Order of two Bloch levels at k = (1/2, 0, 1/2) in a body-centred tetragonal lattice with space group I4/mmm

A particle in the infinite continuum has H = −∇² + V, with

V = 0.3 C₁ − 0.3 C₂
C₁ = cos x cos z + cos y cos z
C₂ = cos 2z

The coordinates are the phases bᵢ·r of the conventional cell's reciprocal basis, so ∇² = ∂x² + ∂y² + 0.75∂z², with energies in units of ħ²b₁²/2m. Reciprocal vectors G = (h, j, l) have integer entries with h + j + l even, and |G|² = h² + j² + 0.75l².

At Bloch vector k = (1/2, 0, 1/2), sector A is odd under (x, y, z) → (−x, y, −z) and (−x, −y, −z). Sector B is even under (x, −y, z) and (−x, −y, −z). Bound their lowest levels, E_A and E_B, and Δ = E_B − E_A.

Bounds are rounded outwards (lower ones down, upper ones up). Percentages, and bounds on Δ for this V, come from the printed numbers.

Term by term, V ≥ v = −(0.3×2 + 0.3×1) = −0.9.

Sector A has symmetrized waves of kinetic energy 0.4375, 1.4375, 1.9375, …, of which ten are needed.

function | kinetic energy t | mean square
f₁ = sin(x/2 + z/2) | 0.4375 | 1/2
f₂ = sin(x/2 − z/2) cos y | 1.4375 | 1/4
f₃ = sin(x/2 − 3z/2) | 1.9375 | 1/2
f₄ = sin(3x/2 − z/2) | 2.4375 | 1/2
f₅ = sin(x/2 + 3z/2) cos y | 2.9375 | 1/4
f₆ = sin(3x/2 + 3z/2) | 3.9375 | 1/2
f₇ = sin(x/2 + 5z/2) | 4.9375 | 1/2
f₈ = sin(x/2 − 5z/2) cos y | 5.9375 | 1/4
f₉ = sin(3x/2 − 5z/2) | 6.9375 | 1/2
f₁₀ = sin(x/2 − 7z/2) | 9.4375 | 1/2

C₁f₁ = −(1/4) f₁ + (1/2) f₂ − (1/4) f₃ + (1/4) f₄ + (1/2) f₅ + (1/4) f₆
C₂f₁ = (1/2) f₃ + (1/2) f₇
Vf₁ = −0.075 f₁ + 0.15 f₂ − 0.225 f₃ + 0.075 f₄ + 0.15 f₅ + 0.075 f₆ − 0.15 f₇
C₁f₃ = −(1/4) f₁ + (1/2) f₂ + (1/4) f₄ − (1/4) f₇ + (1/2) f₈ + (1/4) f₉
C₂f₃ = (1/2) f₁ + (1/2) f₁₀
Vf₃ = −0.225 f₁ + 0.15 f₂ + 0.075 f₄ − 0.075 f₇ + 0.15 f₈ + 0.075 f₉ − 0.15 f₁₀

So f₁ has energy θ = 0.4375 − 0.075 = 0.3625, and squared couplings (after normalization) w₂ = 0.15²/2 = 0.01125, w₃ = 0.225² = 0.050625, w₄ = 0.075² = 0.005625, w₅ = 0.15²/2 = 0.01125, w₆ = 0.075² = 0.005625 and w₇ = 0.15² = 0.0225. Orthogonal to f₁ and f₃, H ≥ t + v ≥ 1.4375 − 0.9 = 0.5375. So E = 0.257 is a lower bound if the Schur complement of H − E on f₁ and f₃ is nonnegative. Each other function lowers that by at most the product of its couplings over t + v − E, which leaves 1/2 × [[a, b], [b, c]], with
a = 0.1055 − 0.01125/0.2805 − 0.005625/1.2805 − 0.01125/1.7805 − 0.005625/2.7805 − 0.0225/3.7805 ≥ 0.0467
c = 1.6805 − 0.01125/0.2805 − 0.005625/1.2805 − 0.005625/3.7805 − 0.01125/4.7805 − 0.005625/5.7805 − 0.0225/8.2805 ≥ 1.6284
|b| = |−0.225 − 0.01125/0.2805 − 0.005625/1.2805 − 0.01125/3.7805| ≤ 0.2725
As a > 0 and ac ≥ b², E_A ≥ 0.257. From above, f₁ + u f₃ has energy (0.3625 − 0.45 u + 1.9375 u²)/(1 + u²), and u = 0.14 gives E_A ≤ 0.331.

Sector B starts at t = 0.4375, 1.4375, 1.9375, …, of which twelve are needed.

function | t | mean square
g₁ = cos(x/2 + z/2) | 0.4375 | 1/2
g₂ = cos(x/2 − z/2) cos y | 1.4375 | 1/4
g₃ = cos(x/2 − 3z/2) | 1.9375 | 1/2
g₄ = cos(3x/2 − z/2) | 2.4375 | 1/2
g₅ = cos(x/2 + 3z/2) cos y | 2.9375 | 1/4
g₆ = cos(3x/2 + z/2) cos y | 3.4375 | 1/4
g₇ = cos(3x/2 + 3z/2) | 3.9375 | 1/2
g₈ = cos(x/2 + z/2) cos 2y | 4.4375 | 1/4
g₉ = cos(3x/2 − 3z/2) cos y | 4.9375 | 1/4
g₁₀ = cos(x/2 + 5z/2) | 4.9375 | 1/2
g₁₁ = cos(x/2 − 3z/2) cos 2y | 5.9375 | 1/4
g₁₂ = cos(x/2 − 5z/2) cos y | 5.9375 | 1/4

C₁g₁ = (1/4) g₁ + (1/2) g₂ + (1/4) g₃ + (1/4) g₄ + (1/2) g₅ + (1/4) g₇
C₂g₁ = (1/2) g₃ + (1/2) g₁₀
Vg₁ = 0.075 g₁ + 0.15 g₂ − 0.075 g₃ + 0.075 g₄ + 0.15 g₅ + 0.075 g₇ − 0.15 g₁₀
C₁g₂ = (1/4) g₁ + (1/4) g₂ + (1/4) g₃ + (1/4) g₅ + (1/4) g₆ + (1/4) g₈ + (1/4) g₉ + (1/4) g₁₁
C₂g₂ = (1/2) g₅ + (1/2) g₁₂
Vg₂ = 0.075 g₁ + 0.075 g₂ + 0.075 g₃ − 0.075 g₅ + 0.075 g₆ + 0.075 g₈ + 0.075 g₉ + 0.075 g₁₁ − 0.15 g₁₂

Here θ = 0.4375 + 0.075 = 0.5125, and w₂ = 0.15²/2 = 0.01125, w₃ = 0.075² = 0.005625, w₄ = 0.075² = 0.005625, w₅ = 0.15²/2 = 0.01125, w₇ = 0.075² = 0.005625 and w₁₀ = 0.15² = 0.0225. Keeping g₁ and g₂, with E = 0.466 below 1.9375 − 0.9:
a = 0.0465 − 0.005625/0.5715 − 0.005625/1.0715 − 0.01125/1.5715 − 0.005625/2.5715 − 0.0225/3.5715 ≥ 0.0157
c = 0.52325 − 0.005625/0.5715 − 0.0028125/1.5715 − 0.0028125/2.0715 − 0.0028125/3.0715 − 0.0028125/3.5715 − 0.0140625/4.5715 ≥ 0.5054
|b| = |0.075 + 0.005625/0.5715 + 0.005625/1.5715| ≤ 0.0885
As a > 0 and ac ≥ b², E_B ≥ 0.466. From above, g₁ + u g₂ has energy (0.5125 + 0.15 u + 0.75625 u²)/(1 + 0.5 u²), and u = −0.15 gives E_B ≤ 0.502.

So far 0.135 ≤ Δ ≤ 0.245, which already puts A lower. Now let P project on a sector's n functions of least kinetic energy, listed above or not. Ritz's upper bound ignores the rest. Schur's lower bound keeps the couplings to them, but lowers V to −0.9 among them. Aronszajn's lowers W = V + 0.9 ≥ 0 to WP(PWP)⁻¹PW, and also bounds the second level, which Temple's inequality needs.

sector | n | Ritz (upper) | Schur | Aronszajn | Temple | (upper − best lower)/splitting | time
A | 1 | 0.37 | 0.24 | 0.25 | −0.15 | 66% | 6 ms
A | 3 | 0.318 | 0.292 | 0.293 | 0.259 | 14% | 5 ms
A | 7 | 0.3055 | 0.2976 | 0.2978 | 0.2758 | 4.2% | 5 ms
A | 16 | 0.29918 | 0.29906 | 0.29906 | 0.29824 | 0.066% | 5 ms
A | 37 | 0.2990782 | 0.2990756 | 0.2990756 | 0.2990431 | 0.0014% | 9 ms
B | 1 | 0.52 | 0.40 | 0.40 | −0.06 | 66% | 4 ms
B | 3 | 0.497 | 0.473 | 0.474 | 0.448 | 13% | 5 ms
B | 7 | 0.4858 | 0.4791 | 0.4792 | 0.4618 | 3.6% | 4 ms
B | 16 | 0.480512 | 0.480475 | 0.480475 | 0.480205 | 0.020% | 6 ms
B | 37 | 0.4804801 | 0.4804781 | 0.4804781 | 0.4804527 | 0.0011% | 8 ms

Hence 0.1813999 ≤ Δ ≤ 0.1814045, and A is lower. Among all the levels at this k (uncertified), E_A is band 1 and E_B is band 2.

First-order perturbation theory gives Δ = 0.15. Second order gives 0.3625 − 0.01125/1 − 0.050625/1.5 − 0.005625/2 − 0.01125/2.5 − 0.005625/3.5 − 0.0225/4.5 ≈ 0.3036 for A, which is provably too high, by about 2.5% of |Δ|. For B it gives 0.5125 − 0.01125/1 − 0.005625/1.5 − 0.005625/2 − 0.01125/2.5 − 0.005625/3.5 − 0.0225/4.5 ≈ 0.4836, which is provably too high, by about 1.7% of |Δ|.

By Hellmann–Feynman, ⟨C⟩ is a level's slope in that term's amplitude. The means in the converged states are uncertified, and the last column is proved.

term | mean in f₁ | in state A | in g₁ | in state B | Δ without the term
C₁ | −1/4 | −0.50 | 1/4 | 0.13 | [−0.000001, 0.000001]
C₂ | 0 | 0.19 | 0 | 0.10 | [0.153, 0.154]